Barta's bound for the XXZ model on a 15-site fragment of the kagome lattice

For 15 spins 1/2, H = Σ (−SᵢˣSⱼˣ − SᵢʸSⱼʸ + 2 SᵢᶻSⱼᶻ) over 20 bonds: the path 8–9–…–12, 1–2, 1–3, 2–3, 3–5, 3–6, 4–5, 4–8, 5–6, 5–8, 6–7, 8–10, 10–13, 11–13, 13–14, 13–15, 14–15. Bound the lowest energy E with total Sᶻ = 1/2, and the step from E to the lowest energy with Sᶻ = 3/2.

Bounds are rounded outwards (lower ones down, upper ones up) unless marked “about”, and the stars' minima are rounded down. Errors and the step's range come from the printed bounds.

Every exchange element is −1/2, though the graph has odd loops, so E ≥ min Hψ/ψ for any ψ > 0 on the 6435 configurations with 7 spins down. If a counts antiparallel bonds, ψ = 1 has Hψ/ψ = 10 − 1.5a. As a is at most 14 and averages 20×2×7×8/(15×14) = 32/3, −11 ≤ E ≤ −6.000.

Take ψ = tᵃ with t = 1.43. Exchanging an antiparallel bond's spins adds −½t^(the change in a) to the diagonal energy. The worst configuration at each a:
a | configurations | down spins of the worst | Hψ/ψ
14 | 520 | {1,5,6,8,10,11,14} | −4 − ½(10 + 2t⁻¹ + 2t⁻²) ≥ −10.189
13 | 796 | {1,3,5,8,10,11,14} | −3 − ½(2t + 9 + t⁻¹ + t⁻²) ≥ −9.525
12 | 1034 | {1,3,4,6,10,11,13} | −2 − ½(5t² + 5 + t⁻¹ + t⁻²) ≥ −10.207
11 | 1284 | {1,4,6,7,10,11,13} | −1 − ½(5t² + 2t + 4) ≥ −9.543
10 | 1036 | {1,3,5,6,10,11,13} | −½(9t² + 1) ≥ −9.703
9 | 784 | {1,3,6,7,10,11,13} | 1 − ½(t⁴ + t³ + 5t² + 2) ≥ −8.666
8 | 517 | {1,2,7…11} | 2 − ½(2t⁴ + 4t² + t + 1) ≥ −7.487
7 | 256 | {1,2,4,7,8,9,10} | 3 − ½(2t⁴ + t³ + 4t²) ≥ −6.734
6 | 134 | {1,2,8…12} | 4 − ½(2t⁴ + t³ + 3t²) ≥ −4.712
5 | 44 | {4…9,12} | 5 − ½(2t⁴ + t³ + 2t²) ≥ −2.689
4 | 24 | {4…10} | 6 − ½(2t⁴ + 2t³) ≥ −1.106
3 | 4 | {1…6,8} | 7 − ½(t⁴ + 2t²) ≥ 2.864
2 | 2 | {1…7} | 8 − ½(t⁴ + t²) ≥ 4.886
So E ≥ −10.207. Raising t worsens the row a = 12, and lowering it a = 14. Numerically, those values of a hold 12% and 69% of the true state's weight.

For comparison, a star of d bonds with Sᶻ = m has its lowest level at −Δ/4 − ½√((d+1)²/4 + (Δ² − 1)m²) if |m| ≤ (d − 1)/2, where Δ = 2 is the zz coupling. Its polarized states, at Δd/4, lie higher. H is half the sum of the stars of 1, 2, 3 and 4 bonds around every site, with the minima −0.5 − 2/4, −0.5 − ½√(1.5² + 3×0.5²), −0.5 − ½√(2² + 3×1²) and −0.5 − ½√(2.5² + 3×1.5²), so E ≥ ½(−2×1 − 6×1.367 − 2×1.823 − 5×2.303) = −12.6815.

The eigenvector certifies −9.12616 ≤ E ≤ −9.12615. Barta's and Rayleigh's bounds, each optimized, with parameters counted after symmetry and errors relative to that upper end:
  tᵃ (1 parameter): −10.192 (12%) and −8.783 (3.8%)
  a factor per bond and site (15 parameters): −9.563 (4.8%) and −9.018 (1.2%)
  + pairs at distance 2 (26 parameters, 0.2 s): −9.339 (2.3%) and −9.088 (0.42%)
  + all pairs (42 parameters, 0.5 s): −9.269 (1.6%) and −9.1206 (0.061%)
Rayleigh's best t is about 1.848, and at its unrounded value Barta's bound is about −18.6.

With 6 spins down, such functions give [−8.957, −8.7611]. So by them alone the step lies between −8.957 + 9.1206 = 0.1636 and −8.7611 + 9.269 = 0.5079. That sector's eigenvector certifies [−8.76489, −8.76488], and the two eigenvectors narrow the difference to [0.36126, 0.36128].